Sharing out the kinetic energy in H₈⁷⁺ as a piece of the simple cubic lattice

Nuclei 1–8, each of charge 1, are fixed at (0,1,0), (1,0,0), (1,0,1), (1,1,0), (1,1,1), (2,0,0), (2,0,1) and (2,1,1), in units of 0.6. An electron in ℝ³, at distances r₁, …, r₈ from them, has H = −½Δ − 1/r₁ − … − 1/r₈ in atomic units. How well do fragments of fewer than 8 nuclei bound its ground energy E from below?

Bounds are rounded outwards (lower ones down, upper ones up). Gaps, and the percentages of them closed, come from the printed bounds.

The point group Cs makes the sites within {2,5} and {6,8} equivalent. The distances are
site | to 1 | to 2 | to 3 | to 4 | to 5 | to 6 | to 7 | to 8
1 | 0 | 0.849 | 1.04 | 0.6 | 0.849 | 1.34 | 1.47 | 1.34
2 | 0.849 | 0 | 0.6 | 0.6 | 0.849 | 0.6 | 0.849 | 1.04
3 | 1.04 | 0.6 | 0 | 0.849 | 0.6 | 0.849 | 0.6 | 0.849
4 | 0.6 | 0.6 | 0.849 | 0 | 0.6 | 0.849 | 1.04 | 0.849
6 | 1.34 | 0.6 | 0.849 | 0.849 | 1.04 | 0 | 0.6 | 0.849
7 | 1.47 | 0.849 | 0.6 | 1.04 | 0.849 | 0.6 | 0 | 0.6

If H is an average of Hamiltonians with charges on fewer sites, E is at least the average of their ground energies, since H's ground state is a trial state for each of these fragments. If each fragment's weight is shared among its images under Cs, it's enough to match the total charges 1 on {1}, 2 on {2,5}, 1 on {3}, 1 on {4}, 2 on {6,8} and 1 on {7}. Single atoms do best with charge 8 each and the weights 1/8, 1/4, 1/8, 1/8, 1/4 and 1/8, which gives E ≥ −32. For more sites, a search with linear programs picks weights, and charges in steps of 0.5. Beyond pairs it skips some sets of sites, favouring the most spread out. Pairs are certified in spheroidal coordinates, larger fragments by Birman–Schwinger.

With nearest-neighbour pairs:
−½Δ − 4/r₁ − 4/r₄ (sites 0.6 apart) ≥ −16.22, weight 1/4
−½Δ − 4/r₂ − 4/r₆ (sites 0.6 apart) ≥ −16.22, weight 1/2
−½Δ − 4/r₃ − 4/r₇ (sites 0.6 apart) ≥ −16.22, weight 1/4
The charges add up: (1/4)(4) = 1 on {1}; (1/2)(4) = 2 on {2,5}; (1/4)(4) = 1 on {3}; (1/4)(4) = 1 on {4}; (1/2)(4) = 2 on {6,8}; (1/4)(4) = 1 on {7}. So E ≥ −(1/4)(16.22) − (1/2)(16.22) − (1/4)(16.22) ≥ −16.22.

With all pairs:
−½Δ − 4/r₁ − 4/r₇ (sites 1.47 apart) ≥ −10.94, weight 1/4
−½Δ − 4/r₂ − 4/r₈ (sites 1.04 apart) ≥ −12.53, weight 1/2
−½Δ − 4/r₃ − 4/r₄ (sites 0.849 apart) ≥ −13.75, weight 1/4
The charges add up: (1/4)(4) = 1 on {1}; (1/2)(4) = 2 on {2,5}; (1/4)(4) = 1 on {3}; (1/4)(4) = 1 on {4}; (1/2)(4) = 2 on {6,8}; (1/4)(4) = 1 on {7}. So E ≥ −(1/4)(10.94) − (1/2)(12.53) − (1/4)(13.75) ≥ −12.44.

With triples:
−½Δ − 2.5/r₁ − 2.5/r₂ − 3/r₈ (sites 0.849, 1.34, 1.04 apart) ≥ −9.82, weight 7/48
−½Δ − 3/r₁ − 2.5/r₃ − 3/r₆ (sites 1.04, 1.34, 0.849 apart) ≥ −10.67, weight 5/96
−½Δ − 2.5/r₁ − 2.5/r₄ − 3.5/r₇ (sites 0.6, 1.47, 1.04 apart) ≥ −11.13, weight 5/96
−½Δ − 3.5/r₁ − 3/r₆ − 3/r₈ (sites 1.34, 1.34, 0.849 apart) ≥ −11.76, weight 67/672
−½Δ − 2.5/r₂ − 2.5/r₅ − 2.5/r₇ (sites 0.849, 0.849, 0.849 apart) ≥ −10.36, weight 157/480
−½Δ − 2.5/r₃ − 2.5/r₄ − 2.5/r₆ (sites 0.849, 0.849, 0.849 apart) ≥ −10.36, weight 671/3360
−½Δ − 3/r₃ − 3/r₄ − 2.5/r₆ ≥ −12.36, weight 83/672
The charges add up: (7/48)(2.5) + (5/96)(3) + (5/96)(2.5) + (67/672)(3.5) = 1 on {1}; (7/48)(2.5) + (157/480)(5) = 2 on {2,5}; (5/96)(2.5) + (671/3360)(2.5) + (83/672)(3) = 1 on {3}; (5/96)(2.5) + (671/3360)(2.5) + (83/672)(3) = 1 on {4}; (7/48)(3) + (5/96)(3) + (67/672)(6) + (671/3360)(2.5) + (83/672)(2.5) = 2 on {6,8}; (5/96)(3.5) + (157/480)(2.5) = 1 on {7}. So E ≥ −(7/48)(9.82) − (5/96)(10.67) − (5/96)(11.13) − (67/672)(11.76) − (157/480)(10.36) − (671/3360)(10.36) − (83/672)(12.36) ≥ −10.73.

With quadruples:
−½Δ − 1.5/r₁ − 2/r₂ − 2/r₅ − 2.5/r₇ (sites 0.849, 0.849, 1.47, 0.849, 0.849, 0.849 apart) ≥ −10.09, weight 62/185
−½Δ − 0.5/r₁ − 2/r₃ − 2/r₄ − 2/r₆ (sites 1.04, 0.6, 1.34, 0.849, 0.849, 0.849 apart) ≥ −8.16, weight 7/74
−½Δ − 0.5/r₁ − 2.5/r₃ − 2.5/r₄ − 2.5/r₆ ≥ −10.93, weight 48/185
−½Δ − 3/r₁ − 2/r₃ − 2.5/r₆ − 2.5/r₈ (sites 1.04, 1.34, 1.34, 0.849, 0.849, 0.849 apart) ≥ −12.16, weight 3/37
−½Δ − 1/r₁ − 2.5/r₄ − 1.5/r₆ − 2.5/r₇ (sites 0.6, 1.34, 1.47, 0.849, 1.04, 0.6 apart) ≥ −9.61, weight 3/74
−½Δ − 1.5/r₁ − 2.5/r₄ − 1.5/r₆ − 2.5/r₇ ≥ −10.19, weight 9/370
−½Δ − 2/r₂ − 2/r₅ − 2/r₆ − 2/r₈ (sites 0.849, 0.6, 1.04, 1.04, 0.6, 0.849 apart) ≥ −10.73, weight 61/370
The charges add up: (62/185)(1.5) + (7/74)(0.5) + (48/185)(0.5) + (3/37)(3) + (3/74)(1) + (9/370)(1.5) = 1 on {1}; (62/185)(4) + (61/370)(4) = 2 on {2,5}; (7/74)(2) + (48/185)(2.5) + (3/37)(2) = 1 on {3}; (7/74)(2) + (48/185)(2.5) + (3/74)(2.5) + (9/370)(2.5) = 1 on {4}; (7/74)(2) + (48/185)(2.5) + (3/37)(5) + (3/74)(1.5) + (9/370)(1.5) + (61/370)(4) = 2 on {6,8}; (62/185)(2.5) + (3/74)(2.5) + (9/370)(2.5) = 1 on {7}. So E ≥ −(62/185)(10.09) − (7/74)(8.16) − (48/185)(10.93) − (3/37)(12.16) − (3/74)(9.61) − (9/370)(10.19) − (61/370)(10.73) ≥ −10.39.

All 8 nuclei together, with 9 Sturmian shells each, give −9.8158 ≤ E ≤ −9.8092 in 2.3 s. Gaps are measured from −9.8092.
fragments | site sets tried | lower | gap/(−E) | previous gap closed | added time
atoms | 6 | −32 | 226% | – | –
nearest-neighbour pairs | 6 | −16.22 | 65% | 71% | 0.1 s
all pairs | 18 | −12.44 | 27% | 59% | 0.5 s
triples | 13 | −10.73 | 9.4% | 65% | 32 s
quadruples | 12 | −10.39 | 5.9% | 37% | 34 s

By weight, the chosen pairs are 1.10 apart, against 0.845 over all 28 pairs. Searching again without one pair and its equivalents takes −12.44 to −12.83 for {2,8}, −12.53 for {1,7} and −12.53 for {3,4}. The pair bound lets each fragment choose its own state, with these uncertified moments:
state | ⟨−½Δ⟩ | ⟨1/r⟩ at 1 | ⟨1/r⟩ at 2,5 | ⟨1/r⟩ at 3 | ⟨1/r⟩ at 4 | ⟨1/r⟩ at 6,8 | ⟨1/r⟩ at 7
{1,7}, charges 4, 4 | 7.30 | 2.28 | – | – | – | – | 2.28
{2,8}, charges 4, 4 | 6.99 | – | 2.44 | – | – | 2.44 | –
{3,4}, charges 4, 4 | 7.25 | – | – | 2.62 | 2.62 | – | –
all 8 | 2.9 | 1.13 | 1.75 | 1.79 | 1.71 | 1.51 | 1.57
On average they pay 7.13 of kinetic energy for 19.6 of attraction, where the real state pays 2.9 for 12.7.